BH⁵⁺ at a bond length of 0.5: a moment bootstrap for the energy, and which identities to add

An electron moves around two fixed nuclei on the z axis: A, of charge 5, at z = −0.25, and B, of charge 1, at z = 0.25. The boron nucleus is A, not B. The electron's distances are a from A and b from B. E is the ground-state energy. In atomic units, without the constant Coulomb energy between A and B,
  H = −∇²/2 + V, with V = −5/a − 1/b.
A large variational calculation gives E ≈ −14.4994 (computed), and the continuum starts at 0. The task is to prove a lower bound without a basis set.

Use the prolate spheroidal coordinates λ = 2(a + b) and μ = 2(a − b), and let p = λ² − μ², so that λ ≥ 1, −1 ≤ μ ≤ 1 and V = 16μ/p − 24λ/p. The lowest state is unique and has no nodes, so it is a function of λ and μ. With Δ = ∇²,
  |∇λ|² = 16(λ² − 1)/p, |∇μ|² = 16(1 − μ²)/p, ∇λ·∇μ = 0, Δλ = 32λ/p, Δμ = −32μ/p.

Let ψ be the lowest state, ⟨X⟩ the mean of X with weight |ψ|², and g = ∇ ln ψ. For any function f, ⟨f(H − E)⟩ = 0, which after integrating by parts reads
  ⟨f|g|²/2 + f(V − E) − Δf/4⟩ = 0.
For any vector field Y, integrating by parts gives
  ⟨Y·g + div Y/2⟩ = 0,
where div(h∇v) = ∇h·∇v + hΔv. Here Y and ∇f must stay bounded near the charges, have no jumps, and grow at most like a power, so that no boundary term is left. The bootstrap keeps a few of these identities, forgets that they come from a wave function, and allows any probability distribution of the configuration and of g that satisfies them. The bound is the lowest energy of any allowed distribution. An identity that this distribution already satisfies can't improve it alone. One that it violates may not either, if other distributions tie with it. To prove a bound, add the identities with multipliers, so that f and Y become sums. Completing the square in g gives
  ⟨f(V − E) − Δf/4 + div Y/2 − |Y|²/(2f)⟩ ≤ 0, provided that f ≥ 0.
So if the function in these brackets is nowhere negative with E₀ in place of E, then (E − E₀)⟨f⟩ ≥ 0, and E ≥ E₀. “Proved” means that this was verified rigorously for all configurations by Bernstein subdivision. Proved bounds are rounded down, and the gaps and their percentages come from the bounds and E as printed. Limits are for ε → 0⁺, and a vanishing probability can still add to a mean that is large there. The distributions are rounded, so they meet even the kept identities only to within about 3% of their terms.

Each round scans a list of 28 simple identities for single additions, taking each f with its matching Y. It also looks for groups, by adding all the identities up to some degree and, if they gain, dropping the least useful in turn. It sets aside additions that gain too little, are numerically doubtful, or would bring more than 6 new identities or 17 in all. Of the rest it keeps the one with the largest estimate of ln(old gap/new gap)/(n + 1), even if another has a better bound. Here n is the number of identities added, and the gap is to the computed E. Any other additions shown are picked afterwards, and only if their bounds are worse and don't nearly tie. The tests on the distributions also come afterwards, and play no part in the choice.

Start with (1) and (2):
  (1) f = 1: ⟨|g|²⟩/2 + 16⟨μ/p⟩ − 24⟨λ/p⟩ − E = 0.
  (2) Y = ∇λ: ⟨∇λ·g⟩ + 16⟨λ/p⟩ = 0.
With f = 1 and Y = 2.5∇λ, E ≥ −50 is proved, which leaves a gap of 36 to the computed E.
The allowed distribution with the lowest energy is about this one (computed), which no wave function has:
  probability 1 at λ = 1/ε + 1, μ = 0 (far away, in the midplane), with g = −2.5∇λ
  probability 5ε at λ = 1, μ = ε − 1 (at A), with g = −2.5∇λ

Round 1. Some of the candidate identities, tested on this distribution with E = −50:
  (3) Y = μ∇μ: ⟨μ∇μ·g⟩ + 8⟨1/p⟩ − 24⟨μ²/p⟩ = 0.
    Here the left side is 0 + 20.0 − 60.0 ≈ −40.0.
  (4) f = μ: ⟨μ|g|²⟩/2 + 8⟨μ/p⟩ − 24⟨λμ/p⟩ + 16⟨μ²/p⟩ − E⟨μ⟩ = 0.
    Here the left side is 0 − 20.0 + 60.0 + 40.0 + 0 ≈ 80.0.
  (5) Y = μ∇λ: ⟨μ∇λ·g⟩ + 16⟨λμ/p⟩ = 0.
    Here the left side is 0 − 40.0 ≈ −40.0.
  (6) Y = ∇μ: ⟨∇μ·g⟩ − 16⟨μ/p⟩ = 0.
    Here the left side is 0 + 40.0 ≈ 40.0.
  (7) f = λ: ⟨λ|g|²⟩/2 − 8⟨λ/p⟩ − 24⟨λ²/p⟩ + 16⟨λμ/p⟩ − E⟨λ⟩ = 0.
    Here the left side tends to +∞.
  (8) Y = λ∇λ: ⟨λ∇λ·g⟩ + 24⟨λ²/p⟩ − 8⟨1/p⟩ = 0.
    Here the left side tends to −∞.
Adding identities to those kept so far would give (computed):
  (3): E ≥ −18.3
  (4) and (5): E ≥ −41.6
  (3) and (6): E ≥ −14.9
  (7) and (8): E ≥ −43.4
  (6): E ≥ −18.0
Keep (3) and (6). With f = 1 and Y = 1.32∇λ + (1.018 − 0.21μ)∇μ, E ≥ −14.95 is proved, which leaves a gap of 0.45.
The allowed distribution with the lowest energy is about this one (computed), which no wave function has:
  probability 0.91 at λ = 1.45, μ = −0.72 (0.18 from A), with g = −1.32∇λ − 1.17∇μ
  probability 0.09 at λ = 1.45, μ = 1 (on the axis, 0.11 from B), with g = −1.32∇λ − 0.808∇μ

Round 2. Some of the candidate identities, tested on this distribution with E = −14.95:
  (9) f = λ²: ⟨λ²|g|²⟩/2 + 8⟨1/p⟩ − 24⟨λ²/p⟩ − 24⟨λ³/p⟩ + 16⟨λ²μ/p⟩ − E⟨λ²⟩ = 0.
    Here the left side is 27.6 + 5.2 − 33.1 − 48.0 − 11.2 + 31.4 ≈ −28.1.
  (10) Y = λ²∇λ: ⟨λ²∇λ·g⟩ + 32⟨λ³/p⟩ − 16⟨λ/p⟩ = 0.
    Here the left side is −32.1 + 64.0 − 15.2 ≈ 16.7.
  (11) Y = μ²∇μ: ⟨μ²∇μ·g⟩ + 16⟨μ/p⟩ − 32⟨μ³/p⟩ = 0.
    Here the left side is −2.68 − 5.31 + 4.25 ≈ −3.74.
  (12) Y = λ∇μ: ⟨λ∇μ·g⟩ − 16⟨λμ/p⟩ = 0.
    Here the left side is −7.51 + 7.70 ≈ 0.19.
  (13) f = λμ: ⟨λμ|g|²⟩/2 + 16⟨λμ²/p⟩ − 24⟨λ²μ/p⟩ − E⟨λμ⟩ = 0.
    Here the left side is −10.6 + 8.8 + 16.8 − 12.3 ≈ 2.7.
  (14) Y = λμ∇λ: ⟨λμ∇λ·g⟩ + 24⟨λ²μ/p⟩ − 8⟨μ/p⟩ = 0.
    Here the left side is 11.2 − 16.8 + 2.7 ≈ −2.9.
  (7) as above.
    Here the left side is 19.0 − 7.6 − 33.1 − 7.7 + 21.7 ≈ −7.7.
  (8) as above.
    Here the left side is −22.2 + 33.1 − 5.2 ≈ 5.7.
Adding identities to those kept so far would give (computed):
  (9) and (10): no gain (meaning under about 1% of what is left to gain)
  (11): E ≥ −14.66
  (12): no gain
  (13) and (14): no gain
  (7) and (8): no gain
Keep (11). With f = 1 and Y = 1.303∇λ + (1.08 − 0.212μ − 0.08μ²)∇μ, E ≥ −14.666 is proved, which leaves a gap of 0.17.
The allowed distribution with the lowest energy is about this one (computed), which no wave function has:
  probability 0.738 at λ = 1.46, μ = −0.46 (0.25 from A), with g = −1.3∇λ − 1.16∇μ
  probability 0.23 at λ = 1.46, μ = −1 (on the axis, 0.12 from A), with g = −1.3∇λ − 1.21∇μ
  probability 0.032 at λ = 1.46, μ = 1 (on the axis, 0.12 from B), with g = −1.3∇λ − 0.788∇μ

Round 3. Some of the candidate identities, tested on this distribution with E = −14.666:
  (5) as above.
    Here the left side is 8.28 − 8.22 ≈ 0.06.
  (4) as above.
    Here the left side is −6.9 − 2.8 + 12.3 + 5.0 − 7.9 ≈ −0.3.
  (8) as above.
    Here the left side is −21.2 + 31.5 − 4.9 ≈ 5.4.
  (15) Y = μ²∇λ: ⟨μ²∇λ·g⟩ + 16⟨λμ²/p⟩ = 0.
    Here the left side is −7.36 + 7.31 ≈ −0.05.
  (9) as above.
    Here the left side is 27.0 + 4.9 − 31.5 − 46.0 − 12.0 + 31.3 ≈ −26.3.
  (7) as above.
    Here the left side is 18.5 − 7.2 − 31.5 − 8.2 + 21.4 ≈ −7.0.
  (16) f = μ²: ⟨μ²|g|²⟩/2 − 8⟨1/p⟩ + 24⟨μ²/p⟩ − 24⟨λμ²/p⟩ + 16⟨μ³/p⟩ − E⟨μ²⟩ = 0.
    Here the left side is 5.5 − 4.9 + 7.5 − 11.0 − 3.4 + 6.1 ≈ −0.2.
  (12) as above.
    Here the left side is −8.21 + 8.22 ≈ 0.01.
Adding identities to those kept so far would give (computed):
  (5): no gain
  (7) and (8): no gain
  (4), (5), (8), (9), (15) and (16): E ≥ −14.524
  (12): no gain
Keep (4), (5), (8), (9), (15) and (16). Leaving one of them out would give, for example (computed):
  (4), (5), (8), (9) and (15) alone: E ≥ −14.557
  (4), (5), (8), (9) and (16) alone: E ≥ −14.559
With f = 1 − 0.1097μ + 0.0045λ² − 0.1243μ² and Y = (1.2664 + 0.04λ − 0.14μ − 0.17μ²)∇λ + (1.0506 − 0.4304μ − 0.207μ²)∇μ, E ≥ −14.525 is proved, which leaves a gap of 0.026.
The allowed distribution with the lowest energy is about this one (computed), which no wave function has:
  probability 0.517 at λ = 1.29, μ = −0.52 (0.19 from A), with g = −1.3∇λ − 1.18∇μ
  probability 0.18 at λ = 2.5, μ = −0.4 (0.53 from A), with g = −1.33∇λ − 1.13∇μ
  probability 0.12 at λ = 1.31, μ = −1 (on the axis, 0.078 from A), with g = −1.3∇λ − 1.28∇μ
  probability 0.11 at λ = 2.44, μ = −1 (on the axis, 0.36 from A), with g = −1.32∇λ − 1.26∇μ
  probability 0.053 at λ = 2.8, μ = 0.6 (0.55 from B), with g = −1.33∇λ − 0.776∇μ
  probability 0.02 at λ = 1, μ = 0.72 (between A and B, 0.070 from B), with g = −1.3∇λ − 0.736∇μ

Round 4. Some of the candidate identities, tested on this distribution with E = −14.525:
  (17) f = μ³: ⟨μ³|g|²⟩/2 − 24⟨μ/p⟩ + 48⟨μ³/p⟩ − 24⟨λμ³/p⟩ + 16⟨μ⁴/p⟩ − E⟨μ³⟩ = 0.
    Here the left side is −4.0 + 8.6 − 10.9 + 7.8 + 3.7 − 4.3 ≈ 0.9.
  (18) Y = μ³∇λ: ⟨μ³∇λ·g⟩ + 16⟨λμ³/p⟩ = 0.
    Here the left side is 5.53 − 5.21 ≈ 0.32.
  (19) Y = λμ∇μ: ⟨λμ∇μ·g⟩ + 8⟨λ/p⟩ − 24⟨λμ²/p⟩ = 0.
    Here the left side is 3.6 + 7.1 − 10.6 ≈ 0.1.
  (7) as above.
    Here the left side is 22.2 − 7.1 − 31.7 − 8.2 + 24.9 ≈ 0.1.
  (14) as above.
    Here the left side is 13.9 − 18.0 + 2.9 ≈ −1.2.
Adding identities to those kept so far would give (computed):
  (17) and (18): E ≥ −14.5119
  (19): no gain
  (7): E ≥ −14.5230
  (14): E ≥ −14.5220
Keep (17) and (18). Leaving one of them out would give, for example (computed):
  (18) alone: no gain
  (17) alone: E ≥ −14.5230
With f = 1 − 0.0712μ + 0.0045λ² − 0.0716μ² + 0.0115μ³ and Y = (1.2654 + 0.04λ − 0.09μ − 0.1μ² + 0.016μ³)∇λ + (1.0741 − 0.3316μ − 0.1436μ²)∇μ, E ≥ −14.5124 is proved, which leaves a gap of 0.013.
One more round was tried, but did not end in a better proved bound.

With 13 identities, the gap is 0.037% of the first one, and 0.090% of the binding energy.